Casimir bounds for Fe₇ as a 7-site fragment of the face-centred cubic lattice

All 7 sites are Fe³⁺ (s = 5/2). H = Σ J Sᵢ·Sⱼ over 12 bonds (model values, cm⁻¹):
J = 60 on 1–4, 2–4, 3–5, 3–6, 5–6, 5–7, 6–7
J = 40 on 1–2, 1–3, 2–3, 3–4, 4–6
Bound E₀, the lowest of its 279,936 energies, by splitting H into solvable pieces.

Bounds are rounded outwards (lower ones down, upper ones up). Gaps, the slack and its shares come from the printed numbers.

If H is a sum of pieces, E₀ is at least the sum of their lowest eigenvalues. S(A) sums the spins on the sites A, so S(A)² = Σ s(s+1) + 2Σ Sᵢ·Sⱼ. Two such spins of sizes a and b, coupled to c (written a ⊗ b → c), have S(A)·S(B) = [c(c+1) − a(a+1) − b(b+1)]/2. Images are under (1 2).

Minimizing each bond, E₀ ≥ −5×40×(5/2)×(5/2 + 1) − 7×60×(5/2)×(5/2 + 1) = −5425. That would need S₃·S(1,2,4,5,6) = −5×8.75 = −43.75, below its minimum −33.75.

A star is a site with some of its neighbours. A linear program shares the couplings among stars:
  30 S₃·S(1,2,5,6) ≥ −30×(5/2)×(10 + 1) = −825
  40 S₄·S(1,2,3,6) ≥ −40×(5/2)×(10 + 1) = −1100
  10 S₁·S(2,3,4) ≥ −10×(5/2)×(15/2 + 1) = −212.5; likewise S₂·S(1,3,4)
  30 S₅·S(3,6,7) ≥ −30×(5/2)×(15/2 + 1) = −637.5
  30 S₆·S(3,5,7) ≥ −30×(5/2)×(15/2 + 1) = −637.5
  10 S₁·S(2,4) ≥ −10×(5/2)×(5 + 1) = −150; likewise S₂·S(1,4)
  30 S₇·S(5,6) ≥ −30×(5/2)×(5 + 1) = −450
Pairs in several pieces get their full J: 4×10 = 40 on 1–2; 30 + 10 = 40 on 1–3; 40 + 2×10 = 60 on 1–4; 2×30 = 60 on 3–5, 3–6, 5–6, 5–7, 6–7 (and pairs equivalent by symmetry). So E₀ ≥ −825 − 1100 − 2×212.5 − 637.5 − 637.5 − 2×150 − 450 = −4375. No weights do better: ⟨Sᵢ·Sⱼ⟩ = −7.5 on 1–2, 1–4, 2–4; −6.25 on 1–3, 2–3, 3–4, 3–5, 4–6, 5–6, 6–7; −8.75 on 3–6, 5–7 obeys all such inequalities at this energy. But it makes S(1,2,3,4)² = 35 + 2×(−3×7.5 − 3×6.25) = −47.5, below its minimum 0.

Adding triangles and tetrahedra:
  20 S(1,2,3,4)² ≥ 0
  10 S₄·S(1,2,6) ≥ −10×(5/2)×(15/2 + 1) = −212.5
  30 S₆·S(3,4,7) ≥ −30×(5/2)×(15/2 + 1) = −637.5
  15 S(3,5,6)² ≥ 15×(1/2)×(3/2) = 11.25
  10 S₄·S(1,2) ≥ −10×(5/2)×(5 + 1) = −150
  30 S₅·S(3,7) ≥ −30×(5/2)×(5 + 1) = −450
  15 S(5,6,7)² ≥ 15×(1/2)×(3/2) = 11.25
Pairs in several pieces get their full J: 40 + 2×10 = 60 on 1–4; 2×30 = 60 on 3–5, 3–6, 5–6, 5–7, 6–7; 30 + 10 = 40 on 4–6. Subtract the squares' s(s+1) terms, 170×8.75 = 1487.5. So E₀ ≥ −212.5 − 637.5 + 11.25 − 150 − 450 + 11.25 − 1487.5 = −2915. Bicliques such as S(3,4)·S(1,2,6) gain nothing.

S(A)², S(B)² and S(A)·S(B) commute, so mixed pieces are solvable too, bonded or not:
  40 S₃·S(1,2,4,5,6) + 6.6 S(1,2,4,5,6)² is least at 5/2 ⊗ 15/2 → 5: 40×(−21.25) + 6.6×63.75 = −429.25
  −6.2 S(5,6)·S(1,2,4) + 1.4 S(5,6)² + 4.4 S(1,2,4)² is least at 5 ⊗ 7/2 → 17/2: −6.2×17.5 + 1.4×30 + 4.4×15.75 = 2.8
  20 S(3,7)·S(5,6) + 12 S(5,6)² is least at 5 ⊗ 5 → 0: 20×(−30) + 12×30 = −240
  33 S₄·S(1,2,6) + 3.2 S(1,2,6)² is least at 5/2 ⊗ 15/2 → 5: 33×(−21.25) + 3.2×63.75 = −497.25
  −7 S₅·S(1,2,4) + 2.5 S(1,2,4)² is least at 5/2 ⊗ 7/2 → 6: −7×8.75 + 2.5×15.75 = −21.875
  −13.4 S₆·S(1,2) + 3.3 S(1,2)² is least at 5/2 ⊗ 5 → 15/2: −13.4×12.5 + 3.3×30 = −68.5
  40 S₇·S(5,6) + 10 S(5,6)² is least at 5/2 ⊗ 5 → 5/2: 40×(−15) + 10×30 = −300
Pairs in several pieces get their full J: 13.2 + 8.8 + 6.6 + 6.4 + 5 = 40 on 1–2; 33 + 13.2 + 8.8 + 5 = 60 on 1–4; 13.2 − 6.2 − 7 = 0 on 1–5, 4–5; 13.2 + 6.4 − 6.2 − 13.4 = 0 on 1–6; 40 + 20 = 60 on 3–5, 3–6, 5–7, 6–7; 33 + 13.2 − 6.2 = 40 on 4–6; 24 + 20 + 13.2 + 2.8 = 60 on 5–6. Subtract the squares' s(s+1) terms, 116.7×8.75 = 1021.125. So E₀ ≥ −429.25 + 2.8 − 240 − 497.25 − 21.875 − 68.5 − 300 − 1021.125 = −2575.2.

Any state's mean energy bounds E₀ from above. A collinear state with 3, 4, 7 down frustrates 1–2, 3–4, 5–6 and gives −6×375 − 3×250 + 2×250 + 375 = −2125. In a coupled state Sᵢ acts as gᵢS(A) (projection theorem), with g = 1 at first. Joining A to B adds the energy K times the product S(A)·S(B), where K = Σ J gᵢgⱼ over the bonds between them:
  Align S(1,2,6) to 15/2: g = 1/3, inner bonds 40×6.25 = 250.
  Align S(3,7) to 5: g = 1/2.
  S(1,2,6) with S₄, 15/2 ⊗ 5/2 → 5: product (30 − 63.75 − 8.75)/2 = −21.25, K = 2×60×(1/3) + 40×(1/3) = 160/3, energy −3400/3; g scales by (63.75 − 21.25)/30 = 17/12 and −5/12.
  S(1,2,4,6) with S₅, 5 ⊗ 5/2 → 15/2: product (63.75 − 30 − 8.75)/2 = 12.5, K = 60×(17/36) = 85/3, energy 2125/6; g scales by (30 + 12.5)/63.75 = 2/3 and 1/3.
  S(1,2,4,5,6) with S(3,7), 15/2 ⊗ 5 → 5/2: product (8.75 − 63.75 − 30)/2 = −42.5, K = 2×40×(17/54)×(1/2) + 40×(−5/18)×(1/2) + 2×60×(1/3)×(1/2) + 2×60×(17/54)×(1/2) = 1240/27, energy −52700/27.
So E₀ ≤ 250 − 3400/3 + 2125/6 − 52700/27 < −2481.0, with S = 5/2.

method | certified E₀ | relative gap to −2515.8
12 bonds | ≥ −5425.0 | 116%
+ 61 stars | ≥ −4375.0 | 74%
+ 8 triangles and tetrahedra | ≥ −2915.0 | 16%
+ 8 bicliques | ≥ −2915.0 | 16%
7 pieces as above | ≥ −2575.2 | 2.4%
SDP, ⟨O†O⟩ ≥ 0 for O linear in the spins (16 moments, <0.1 s) | ≥ −2975.1 | 18%
SDP, O quadratic (167 moments, <0.1 s) | ≥ −2518.5 | 0.11%
collinear | ≤ −2125.0 | 16%
coupled | ≤ −2481.0 | 1.4%
matrix-product state (32 multiplets kept, S = 5/2, 1 s) | ≤ −2515.8 | 0

Uncertified ⟨Sᵢ·Sⱼ⟩, averaged over images, in the matrix-product state (coupled state in brackets): 6.25 (6.25) on 1–2, −6.40 (−6.69) on 1–3, −7.23 (−7.08) on 1–4, 5.59 (5.90) on 3–4, −7.09 (−7.08) on 3–5, −6.76 (−6.69) on 3–6, −6.55 (−7.08) on 4–6, 5.87 (5.90) on 5–6, −7.48 (−7.08) on 5–7, −7.00 (−6.69) on 6–7. The last split's slack, −2515.8 + 2575.2 = 59.4, divides among its pieces by how far their means in that state (from unrounded correlations) exceed their minima:
piece | mean | minimum | share with images
20 S(3,7)·S(5,6) + 12 S(5,6)² | −215.6 | −240 | 41%
40 S₇·S(5,6) + 10 S(5,6)² | −286.7 | −300 | 22%
−6.2 S(5,6)·S(1,2,4) + 1.4 S(5,6)² + 4.4 S(1,2,4)² | 11.0 | 2.8 | 14%
−13.4 S₆·S(1,2) + 3.3 S(1,2)² | −63.3 | −68.5 | 9%
33 S₄·S(1,2,6) + 3.2 S(1,2,6)² | −492.1 | −497.25 | 9%
−7 S₅·S(1,2,4) + 2.5 S(1,2,4)² | −19.0 | −21.875 | 5%
40 S₃·S(1,2,4,5,6) + 6.6 S(1,2,4,5,6)² | −429.02 | −429.25 | <0.5%